An electron around a charged core in a spherical shell: local-energy bounds

In effective atomic units, H = −½∇² − 1/r acts in the 3D continuum region 3 < r < 12, with ψ = 0 on both walls. Bound E, the lowest level with ℓ = 1, from both sides. Levels are counted within that sector.

Bounds, including intermediate ones, are rounded outwards (lower ones down, upper ones up). Gaps and shortfalls come from the printed numbers.

Since −1/r ≥ −1/3, and the lowest level without it is at least 0.08127, E ≥ −0.2521. Removing the walls at r = 3 and 12 lowers every level, to the Coulomb level n = 1 + 1 = 2, so E ≥ −1²/(2·2²) = −0.1250.

Put r = 3 + 9x and write the radial function as f(x)/r. On 0 < x < 1,
  Hf = [−(1 + 6x + 9x²)f″ − (36 + 162x)f]/(162 + 972x + 1458x²).
The boundary conditions are f(0) = 0 and f(1) = 0. If f > 0 inside, E lies between the extremes of the local energy e = Hf/f (Barta). For e to stay finite, f needs f″(0) = 0 and f″(1) = 0.

Degree 4 allows:
  f = x(1 − x)(1 + x − x²) = x − 2x³ + x⁴,
  f′ = 1 − 6x² + 4x³,
  f″ = −12x + 12x²,
  (162 + 972x + 1458x²)·Hf = −24x − 102x² + 108x³ + 180x⁴ − 162x⁵,
  e = (−4 − 21x − 3x² + 27x³)/(27 + 189x + 378x² + 81x³ − 243x⁴).
Expand both polynomials in x^j(1 − x)^(4 − j):
j | numerator | denominator | ratio
0 | −4 | 27 | −0.148
1 | −37 | 297 | −0.125
2 | −90 | 1107 | −0.081
3 | −58 | 1512 | −0.038
4 | −1 | 432 | −0.002
The denominators are positive, so f has no other zero and e is a weighted mean of the ratios. Rows 0 and 4, rounded outwards, prove −0.149 ≤ E ≤ −0.002.

Degree 6 does better:
  f = x(1 − x)(5 + 5x − 17x² + 14x³ − 4x⁴) = 5x − 22x³ + 31x⁴ − 18x⁵ + 4x⁶,
  f′ = 5 − 66x² + 124x³ − 90x⁴ + 24x⁵,
  f″ = −132x + 372x² − 360x³ + 120x⁴,
  (162 + 972x + 1458x²)·Hf = −48x − 390x² + 108x³ + 1140x⁴ − 1854x⁵ + 1692x⁶ − 648x⁷,
  e = (−8 − 73x − 55x² + 135x³ − 174x⁴ + 108x⁵)/(135 + 945x + 1566x² − 1161x³ − 1971x⁴ + 2754x⁵ − 972x⁶).
Expand both polynomials in x^j(1 − x)^(6 − j):
j | numerator | denominator | ratio
0 | −8 | 135 | −0.0593
1 | −121 | 1755 | −0.0689
2 | −540 | 8316 | −0.0649
3 | −975 | 17253 | −0.0565
4 | −949 | 15417 | −0.0616
5 | −468 | 7128 | −0.0657
6 | −67 | 1296 | −0.0517
Rows 1 and 6, rounded outwards, prove −0.0690 ≤ E ≤ −0.0516. Subdivision sharpens that to −0.0647 ≤ E ≤ −0.0516, with e least near x = 0.12.

The next level in the sector is Δ ≈ 0.182 higher. Polynomials fitted to flatten e about a numerical solution's energy, checked exactly, give:
degree | lower | upper | gap/Δ | seconds
6 | −0.0641 | −0.0591 | 0.027 | 0.009
8 | −0.0627 | −0.0604 | 0.013 | 0.01
10 | −0.06174 | −0.06150 | 0.0013 | 0.01
12 | −0.061635 | −0.061608 | 1.5e-4 | 0.02
15 | −0.0616227 | −0.0616213 | 7.7e-6 | 0.02
18 | −0.061622027 | −0.061621966 | 3.4e-7 | 0.03

At E ≈ −0.06162 the eigenfunction's series begins x − 4.34x³ + 4.5x⁴ + 5.64x⁵, and f/5 begins x − 4.4x³ + 6.2x⁴ − 3.6x⁵. The printed f of degree 6 has ⟨r⟩ ≈ 7.102, against 7.084 for the eigenfunction (both uncertified). Its bounds are 0.072 Δ apart, while its mean energy is only 3.5e-5 Δ above E (from unrounded values). The comparison bounds fall short of the best upper bound by 1.0 Δ (potential's minimum) and 0.35 Δ (free atom).

Local-energy bounds on the same level as the outer wall moves:
outer wall's r | lower | upper
9.3 | −0.01599 | −0.01598
11.1 | −0.05253 | −0.05252
12 | −0.06163 | −0.06162
14.7 | −0.07428 | −0.07427